Weighted clusters for the mixed-field Ising antiferromagnet on the rhombohedral lattice, J = (1, 0.2), g = 7, h = 3.5

Spins 1/2 with Pauli matrices X, Y, Z sit on the infinite rhombohedral lattice (triangular layers in ABC stacking). Its 3D cell has one site (A), and A(1,−1,0) is A shifted by (1,−1,0) cells. Each cell's six bonds form two symmetry classes:
class 1, J₁ = 1: A–A(1,−1,0), A–A(1,0,1), A–A(0,1,1) (in a layer, making sheets)
class 2, J₂ = 0.2: A–A(1,0,0), A–A(0,1,0), A–A(0,0,1) (between layers, making a connected net)
H = Σ J ZᵢZⱼ − h Σ Xᵢ − g Σ Zᵢ counts each bond once, with g = 7 and h = 3.5. Bound the ground-state energy per site, e.

Bounds are rounded outwards (lower ones down, upper ones up). Unless stated otherwise, gaps and percentages come from the printed numbers.

Let z₁, z₂ be the means of ⟨ZZ⟩ over each class, x that of ⟨X⟩ over the sites and m that of ⟨Z⟩ over the sites. Then e = 3z₁ + 0.6 z₂ − 3.5 x − 7m. A site's X term anticommutes with its half of its bonds plus its Z term, of norm 10.6. Their squares add, so e ≥ −√(3.5² + 10.6²) ≥ −11.1629.

Any state bounds e from above. These repeat a unit along the given cell vectors, perhaps with commuting or disjoint gates on top, so that interval arithmetic can evaluate them on the infinite lattice.
optimized unit | repeated by | e ≤
one unentangled spin | (1,0,0) (0,1,0) (0,0,1) | −5.7041
one spin with 6 commuting gates exp(−iθSᶻSᶻ), one a bond, in local axes | (1,0,0) (0,1,0) (0,0,1) | −5.7625
one 14-site cluster | (2,−1,−1) (1,0,2) (0,3,1) | −5.7460
one 16-site cluster joined by three 4-site gates | (3,0,2) (1,−1,−2) (0,2,0) | −5.7610

For Anderson's cluster bound, spread one cell's total couplings, 3 for z₁, 0.6 for z₂, −3.5 for x and −7 for m, over the matching terms in a cluster, to make an operator W. Averaged over its symmetry copies, ⟨W⟩ = e in the ground state, so e ≥ λ for its lowest eigenvalue λ. The weights can be tuned, and other terms added with weights that cancel over equivalent places, since neither changes that average. These are six of 48 clusters tried with tuned weights, each the best trade-off of bound and simplicity in its size range, except III, picked as a weaker contrast:
I, a triangle with two of its 22 neighbours: A, A(1,0,0), A(0,0,−1), A(0,1,0), A(1,−1,−1)
II, a tetrahedron with three of its 24 neighbours: A, A(1,0,0), A(0,1,0), A(0,0,−1), A(1,1,1), A(1,−1,−1), A(−1,1,−1)
III, a tetrahedron with three of its 24 neighbours and one further site: A, A(1,0,0), A(0,1,0), A(0,0,−1), A(1,1,0), A(1,0,−1), A(0,1,−1), A(1,1,−1)
IV, a class-1 triangle with six of its 22 neighbours: A, A(1,−1,0), A(0,−1,−1), A(1,0,0), A(0,0,−1), A(1,−1,−1), A(1,0,1), A(−1,0,−1), A(1,−2,−1)
V, a tetrahedron with six of its 24 neighbours and one further site: A, A(1,0,0), A(0,1,0), A(0,0,−1), A(1,1,0), A(1,0,−1), A(0,1,−1), A(1,1,−1), A(1,1,1), A(1,−1,−1), A(−1,1,−1)
VI, A with its twelve neighbours: A, A(1,−1,0), A(−1,1,0), A(1,0,1), A(−1,0,−1), A(0,1,1), A(0,−1,−1), A(1,0,0), A(−1,0,0), A(0,1,0), A(0,−1,0), A(0,0,1), A(0,0,−1)

The table has certified lower bounds on e, with the number of free weights in brackets. The gap is from a row's best bound to the best trial state's energy, relative to that energy's magnitude, 5.7625.
cluster | sites | bonds by class | equal weights | tuned weights | added pair terms | added three-site terms | gap | seconds
I | 5 | 5+3 | −6.1533 | −5.8409 (9) | −5.8204 (24) | −5.8203 (56) | 1.0% | 0.2
II | 7 | 9+3 | −6.2037 | −5.8137 (5) | −5.8010 (12) | −5.8010 (26) | 0.67% | 0.6
III | 8 | 6+12 | −6.1983 | −5.8732 (3) | −5.8728 (8) | −5.8726 (22) | 1.9% | 0.3
IV | 9 | 12+9 | −6.0011 | −5.8028 (7) | −5.7984 (22) | −5.7982 (94) | 0.62% | 10
V | 11 | 12+15 | −6.2286 | −5.8017 (13) | −5.7958 (49) | not run | 0.58% | 14
VI | 13 | 18+18 | −6.1473 | −5.7794 (7) | −5.7782 (21) | not run | 0.27% | 32
On VI, tuned weights close 96% of the gap from −6.1473 and added pair terms 0.31%. The 7 sites of II beat the 8 of III by 0.0716.

Number the sites of II from 1 to 7. Each row's terms share its weight evenly.
for | terms | equal weight | mean in a ground state of that W | tuned weight
z₁ | 2–3, 2–4, 3–4 | 1 | −0.143 | 1.64
z₁ | 2–5, 2–6, 3–5, 3–7, 4–6, 4–7 | 2 | 0.113 | 1.36
z₂ | 1–2, 1–3, 1–4 | 0.6 | 0.151 | 0.6
x | 1 | −0.5 | 0.507 | −0.12
x | 2, 3, 4 | −1.5 | 0.919 | −3.25
x | 5, 6, 7 | −1.5 | 0.535 | −0.13
m | 1 | −1 | 0.859 | −0.45
m | 2, 3, 4 | −3 | 0.196 | −5.61
m | 5, 6, 7 | −3 | 0.832 | −0.94
Equal weights let m be 0.196 on site 2 but 0.859 on the equivalent site 1. Tuning gives these two terms the weights −1.9 and −0.45, and both means become 0.568 in a mixture of the tuned W's lowest states. With these rounded weights, interval Cholesky factorization proves W ≥ −5.8140, so e ≥ −5.8140. The table's −5.8137 comes from a separate certificate, with the weights tuned to seven decimals.

That optimum still tells apart operators that the lattice makes equivalent. Added terms equalize the sets (a) and (b) in turn, each the best of up to four tried, using three of the seven further free weights.
set | added terms | mean just before its turn | weight
(a) | Y₂Y₃, Y₂Y₄, Y₃Y₄ | 0.113 | 0.934
(a) | Y₂Y₅, Y₃Y₅, Y₄Y₆, Y₂Y₆, Y₃Y₇, Y₄Y₇ | 0.088 | −0.934
(b) | X₂Z₃, X₂Z₄, Z₂X₃, X₃Z₄, Z₂X₄, Z₃X₄ | 0.497 | −1.549
(b) | X₂Z₅, X₂Z₆, X₃Z₅, X₃Z₇, X₄Z₆, X₄Z₇ | 0.500 | 0.695
(b) | Z₂X₅, Z₃X₅, Z₂X₆, Z₄X₆, Z₃X₇, Z₄X₇ | 0.501 | 0.854
The nine earlier weights are now 1.735, 1.265, 0.6, 0, −2.852, −0.648, −0.361, −5.135, −1.504. With this rounding, W ≥ −5.8019, so e ≥ −5.8019, a gain of 0.0121. With unrounded weights, the two steps bring 78% and 22% of the gain. The table's −5.8010 comes from a separate certificate, with all twelve free weights tuned to seven decimals.

The best lower bound is the table's entry for VI with added pair terms, whose certificate isn't printed. So −5.7782 ≤ e ≤ −5.7625, which is 0.0584 to 0.0741 below the unentangled state's −5.7041. Diagonalizing 15 sites with periods (2,1,1) (2,−2,1) (1,−2,−2) gives an uncertified −5.7637.
uncertified mean | optimum of cluster VI | best trial state | difference × coefficient in e
z₁ | 0.2843 | 0.3085 | 0.0726
z₂ | 0.3228 | 0.3365 | 0.0082
x | 0.7941 | 0.7976 | −0.0123
m | 0.5779 | 0.5855 | −0.0532
The last column adds up to 0.0153, which differs from cluster VI's gap of 0.0157 owing to rounding.

Retuning cluster V, without added terms, at other values of h gives these bounds, beside its uncertified means:
h | e ≥ | z₁ | z₂ | x | m
0.5 | −3.6906 | 0.45 | 0.48 | 0.55 | 0.72
1.5 | −4.3125 | 0.39 | 0.43 | 0.68 | 0.68
2.5 | −5.0286 | 0.32 | 0.36 | 0.75 | 0.62
4.5 | −6.6142 | 0.22 | 0.26 | 0.83 | 0.53
5.5 | −7.4559 | 0.19 | 0.23 | 0.85 | 0.49
7.5 | −9.2021 | 0.14 | 0.18 | 0.89 | 0.44
Used as a trial state at another h, the original ground state has energy e + (−x)(h − 3.5), which can't be below that row's bound. Since e ≤ −5.7625, h = 5.5 gives x ≤ (−7.4559 + 5.7625)/(−2) ≤ 0.847 and h = 2.5 gives x ≥ (−5.0286 + 5.7625)/1 ≥ 0.733.